Weighted Anderson clusters for the spin-(5/2, ½, ½) Heisenberg diamond chain

Each cell n ∈ ℤ has spins aₙ, bₙ and cₙ of lengths 5/2, ½ and ½ (ħ = 1), and

H = Σₙ [aₙ·bₙ + aₙ·cₙ + bₙ·aₙ₊₁ + cₙ·aₙ₊₁ + 0.75 bₙ·cₙ].

Bound the ground-state energy per cell, e, by sharing each coupling among its copies in a finite cluster, equally and then optimally.

Gaps come from the printed, rounded bounds.

If the translates of K add up to H, then e is at least K's lowest level. All bounds are verified and rounded outwards. On the consecutive sites a₁, b₁, c₁, a₂, b₂ (written a₁…b₂), equal shares give

K = (1/2) (a₁·b₁ + a₂·b₂) + a₁·c₁ + b₁·a₂ + c₁·a₂ + (3/4) b₁·c₁.

The lowest sectors of K begin at −4.176 for total spin 3/2 (8 multiplets), −5.052 for 5/2 (8), −5.931 for 7/2 (8) and −4.534 for 9/2 (7). So e ≥ −5.931.

The lowest multiplet has ⟨a₁·b₁⟩ = −1.29 and ⟨a₂·b₂⟩ = −1.71. To first order, moving part of a positive coupling to a copy with a higher mean raises the level. Optimizing and rounding gives

K = a₁·b₁ + a₁·c₁ + b₁·a₂ + c₁·a₂ + 0.75 b₁·c₁.

The lowest sectors of K begin at −3.8125 for total spin 3/2, −4.8125 for 5/2, −5.8125 for 7/2 and −5.8125 for 9/2. So e ≥ −5.8125. These shares leave b₂ out altogether.

Matrix-product states of bond dimension χ give e ≤ −5.452 (χ = 2), −5.722 (χ = 4) and −5.725 (χ = 8 to 48). For 9 of the 17 clusters tried, picked by their results, the table has the lower bound with equal shares, that level's total spin, and the bound with optimized shares. A gap is the distance to −5.725 as a fraction of |e| ≈ 5.725.

cluster | spins | states | equal shares | total spin | gap | optimized | gap | time
a₁…a₂ | 4 | 144 | −5.8125 | 4 | 1.5% | −5.8125 | 1.5% | 0.02 s
a₁…b₂ | 5 | 288 | −5.931 | 7/2 | 3.6% | −5.8125 | 1.5% | 0.04 s
a₁…c₂ | 6 | 576 | −6.034 | 3 | 5.4% | −5.8125 | 1.5% | 0.05 s
a₁…a₃ | 7 | 3456 | −5.771 | 11/2 | 0.80% | −5.768 | 0.75% | 0.1 s
b₁…c₃ | 8 | 2304 | −6.177 | 2 | 7.9% | −5.813 | 1.5% | 0.1 s
a₁…b₃ | 8 | 6912 | −5.847 | 5 | 2.1% | −5.768 | 0.75% | 0.4 s
c₁…a₄ | 8 | 6912 | −5.847 | 5 | 2.1% | −5.768 | 0.75% | 0.4 s
a₁…c₃ | 9 | 13824 | −5.913 | 9/2 | 3.3% | −5.767 | 0.73% | 0.7 s
b₁…b₄ | 10 | 27648 | −5.970 | 4 | 4.3% | −5.767 | 0.73% | 5 s

So −5.767 ≤ e ≤ −5.725. The lower bound comes from the row a₁…c₃, by a separate certificate that is not printed. The cluster b₁…c₃, which cuts a₁·b₁, a₁·c₁ on the left and b₃·a₄, c₃·a₄ on the right, leaves an optimized gap of 0.088, which is 2.0 times the 0.043 of c₁…a₄, which cuts a₁·c₁, b₁·a₂, b₁·c₁ on the left and a₄·b₄, a₄·c₄ on the right. On a₁…a₃ optimizing gains 0.003. With the rest kept equal, reweighting aₙ·bₙ, aₙ·cₙ, bₙ·aₙ₊₁ and cₙ·aₙ₊₁ alone recovers over 99.9% of the unrounded gain; bₙ·cₙ alone, under 0.1%.

On b₁…b₄, the rounded shares below, listed from left to right, prove e ≥ −5.769. This cluster's −5.767 in the table above uses the shares before rounding. At the optimum, some state of the lowest level gives all copies of a term one mean. The means are uncertified.

term | copies' means at equal shares | new shares | common mean at the optimum | trial state
aₙ·bₙ | −1.45, −1.45, −1.73 | 0.48, 0.51, 0.01 | −1.489 | −1.478
aₙ·cₙ | −1.58, −1.57 | 0.48, 0.52 | −1.492 | −1.478
bₙ·aₙ₊₁ | −1.73, −1.46, −1.50 | 0.02, 0.52, 0.46 | −1.488 | −1.478
cₙ·aₙ₊₁ | −1.73, −1.32, −1.37 | 0.01, 0.53, 0.46 | −1.485 | −1.478
bₙ·cₙ | 0.25, 0.25, 0.25 | −0.56, 2.95, −1.64 | 0.250 | 0.250

Periodic rings have the uncertified energies per cell −5.8125 for 2 cells (below [−5.767, −5.725]) and −5.7406 for 3 (inside).

With coupling J on bₙ·cₙ, the cluster a₁…b₂ has these rounded best shares. The upper bounds use χ ≤ 16.

J | equal-share bound | shares of aₙ·bₙ | e ≥ | e ≤
0.375 | −6.023 | 1, 0 | −5.90625 | −5.819
1.125 | −5.840 | 1, 0 | −5.71875 | −5.632
1.5 | −5.749 | 1, 0 | −5.625 | −5.538
2.25 | −5.570 | 1, 0 | −5.4375 | −5.350